Sharing out the kinetic energy in LiH₂⁴⁺ as a bent triatomic

Nuclei 1–3, of charges 3, 1, 1, are fixed in the xy plane with R₁₂ = 0.6, R₂₃ = 0.9 and an angle of 75° at 2, which the x axis bisects. An electron in ℝ³, at distances r₁, r₂, r₃ from them, has H = −½Δ − 3/r₁ − 1/r₂ − 1/r₃ in atomic units. How well do fragments of fewer than 3 nuclei bound its ground energy E from below?

Bounds are rounded outwards (lower ones down, upper ones up). Gaps, and the percentages of them closed, come from the printed bounds.

The point group is Cs, and no two sites are equivalent. The distances are
site | to 1 | to 2 | to 3
1 | 0 | 0.6 | 0.944
2 | 0.6 | 0 | 0.9
3 | 0.944 | 0.9 | 0

If H is an average of Hamiltonians with charges on fewer sites, E is at least the average of their ground energies, since H's ground state is a trial state for each of these fragments. Single atoms do best with charge 5 each and the weights 3/5, 1/5 and 1/5, which gives E ≥ −12.5. For more sites, a search with linear programs picks weights, and charges in steps of 0.5. Pairs are certified in spheroidal coordinates.

With nearest-neighbour pairs:
−½Δ − 4/r₁ ≥ −8, weight 1/2
−½Δ − 4/r₁ − 0.5/r₂ (sites 0.6 apart) ≥ −8.823, weight 1/4
−½Δ − 3.5/r₂ − 4/r₃ (sites 0.9 apart) ≥ −12.331, weight 1/4
The charges add up: (1/2)(4) + (1/4)(4) = 3 on {1}; (1/4)(0.5) + (1/4)(3.5) = 1 on {2}; (1/4)(4) = 1 on {3}. So E ≥ −(1/2)(8) − (1/4)(8.823) − (1/4)(12.331) ≥ −9.289.

With all pairs:
−½Δ − 3/r₁ − 2/r₂ (sites 0.6 apart) ≥ −8.037, weight 1/2
−½Δ − 3/r₁ − 2/r₃ (sites 0.944 apart) ≥ −6.791, weight 1/2
The charges add up: (1/2)(3) + (1/2)(3) = 3 on {1}; (1/2)(2) = 1 on {2}; (1/2)(2) = 1 on {3}. So E ≥ −(1/2)(8.037) − (1/2)(6.791) ≥ −7.414.

All 3 nuclei together, with 12 Sturmian shells each, give −7.245 ≤ E ≤ −7.230 in 1.3 s. Gaps are measured from −7.230.
fragments | site sets tried | lower | gap/(−E) | previous gap closed | added time
atoms | 3 | −12.5 | 73% | – | –
nearest-neighbour pairs | 2 | −9.289 | 28% | 61% | 0.2 s
all pairs | 3 | −7.414 | 2.5% | 91% | 0.2 s

By weight, the chosen pairs are 0.772 apart, against 0.815 over all 3 pairs. Searching again without one pair takes −7.414 to −9.289 for {1,3} and −9.078 for {1,2}. The pair bound lets each fragment choose its own state, with these uncertified moments:
state | ⟨−½Δ⟩ | ⟨1/r⟩ at 1 | ⟨1/r⟩ at 2 | ⟨1/r⟩ at 3
{1,2}, charges 3, 2 | 5.11 | 2.99 | 2.09 | –
{1,3}, charges 3, 2 | 4.33 | 2.82 | – | 1.33
all 3 | 4.8 | 3.04 | 1.77 | 1.14